A three-state model of the dipole moment μ_z of cis-HSiSH, bounded by hand

HSiSH is a chain H–Si–S–H′ with dihedral angle τ (0° is cis), with z pointing from Si to S and H in the yz plane on the +y side. It has Si–H = 1.53 Å, Si–S = 2.16 Å, S–H′ = 1.36 Å, ∠HSiS = 95°, ∠H′SSi = 102° and τ = 0°. Take the Coulomb Hamiltonian Ĥ of 8 electrons (24 more are frozen) in 8 orbitals: 11a′² 12a′² 3a″² 13a′² of Hartree–Fock (RHF) in cc-pVDZ, and the 4 virtual combinations closest to the STO-3G space. A is the dipole moment μ_z, Σqz over all charges q, about the centre of nuclear charge (in D).

Keep only the RHF determinant Φ and the normalized parts 13a′² → 4a″² of ĤΦ and 3a″ → 4a″ of AΦ. In that order, rounding defines a finite model. With rows separated by semicolons, the energy above Φ's, in 0.01 Eh, is
H = [0, 4, 0; 4, 43, −1; 0, −1, 33],
and A = −0.396 + 0.1B, with
B = [0, 0, 35; 0, −24, 0; 35, 0, 85].
Enclose ⟨B⟩ in the lowest eigenvector ψ of H, whose eigenvalue is E₀. Bounds are rounded outwards.

The bounds on s² and 2sΔ, and the second proof's energy U, are rounded up before they are used. Widths and the percentage come from the printed numbers.

Without its first row and column, H has Gershgorin discs that start at 43 − 1 = 42 and 33 − 1 = 32. By interlacing, its second eigenvalue is at least β = 32. The discs of B give −35 ≤ B ≤ 120. A trial vector with mean energy U and variance σ² is within an angle of ψ whose sine s obeys s² ≤ σ²/(σ² + (β − U)²). If B has mean b and variance Δ² in it, splitting ψ along and across it gives b − 2sΔ − s²(b + 35) ≤ ⟨B⟩ ≤ b + 2sΔ + s²(120 − b).

Φ itself has U = b = 0, σ² = 4² = 16 and Δ² = 35² = 1225. So s² ≤ 16/(16 + 32²) ≈ 0.0154, 2sΔ ≤ 8.69, and ⟨B⟩ lies in [−10, 11].

First-order perturbation theory gives (1, −4/43, 0/33), and 20 times that rounds to v = (20, −2, 0). Then v·v = 404, Hv = (−8, −6, 2) and Bv = (0, 48, 700), so U = −148/404 ≈ −0.366337, σ² = 104/404 − U² ≈ 0.12322, b = −96/404 ≈ −0.238 and Δ² = 492304/404 − b² ≈ 1219. So s² ≤ 0.12322/(0.12322 + 32.366²) ≈ 0.000118, 2sΔ ≤ 0.759, and ⟨B⟩ lies in [−1.1, 0.6].

Correcting each entry but the first by its residual over H_ii − U gives (20, −2 + 6.7/43.4, −2/33.4), and 5 times that rounds to v = (100, −9, 0). Then v·v = 10081, Hv = (−36, 13, 9) and Bv = (0, 216, 3500), so U = −3717/10081 ≈ −0.3687134, σ² = 1546/10081 − U² ≈ 0.017408, b = −1944/10081 ≈ −0.193 and Δ² = 12296656/10081 − b² ≈ 1220. So s² ≤ 0.017408/(0.017408 + 32.369²) ≈ 1.67×10⁻⁵, 2sΔ ≤ 0.286, and ⟨B⟩ lies in [−0.48, 0.10].

Correcting each entry but the first by its residual over H_ii − U gives (100, −9 − 9.7/43.4, −9/33.4), and 5 times that rounds to v = (500, −46, −1). Then v·v = 252117, Hv = (−184, 23, 13) and Bv = (−35, 1104, 17415), so U = −93071/252117 ≈ −0.369157970, σ² = 34554/252117 − U² ≈ 0.00077781, b = −85699/252117 ≈ −0.340 and Δ² = 304502266/252117 − b² ≈ 1208. So s² ≤ 0.00077781/(0.00077781 + 32.369²) ≈ 7.43×10⁻⁷, 2sΔ ≤ 0.0600, and ⟨B⟩ lies in [−0.40, −0.27].

A second proof needs no gap. If H + λB − L is positive, its mean in ψ gives λ⟨B⟩ ≥ L − E₀ ≥ L − U, with U = −0.36915 from the last v. Each L is just under the lowest eigenvalue of H + λB, found numerically, at the best of 12 round λ of each sign. For λ = 0.001 and L = −0.36962 that matrix is [0.36962, 4, 0.035; 4, 43.34562, −1; 0.035, −1, 33.45462]. Eliminating from the last row up, exactly but shown rounded, leaves [0.369583, 4.001046; 4.001046, 43.315729], and finally 0.369583 − 4.001046²/43.315729 ≈ 9×10⁻⁶. All pivots are positive, so ⟨B⟩ ≥ (−0.36962 + 0.36915)/0.001 = −0.47.

For λ = −0.001 and L = −0.36883 that matrix is [0.36883, 4, −0.035; 4, 43.39283, −1; −0.035, −1, 33.28383]. Eliminating from the last row up, exactly but shown rounded, leaves [0.368793, 3.998948; 3.998948, 43.362785], and finally 0.368793 − 3.998948²/43.362785 ≈ 7×10⁻⁶. All pivots are positive, so ⟨B⟩ ≤ (−0.36883 + 0.36915)/(−0.001) = −0.32.

The first proof's best interval is 1.2 times narrower than the second's. Together they put ⟨B⟩ in [−0.4, −0.32], and this model's ⟨A⟩ in [−0.436, −0.428] D. Diagonalization (uncertified) gives E₀ = −0.36918, a second eigenvalue of 32.9 against β = 32, and ⟨B⟩ = −0.394, of whose size the width is 20%. With all ¹A′ states of these orbitals, ⟨A⟩ would be −0.08; the bounds cover neither the truncation nor the rounding.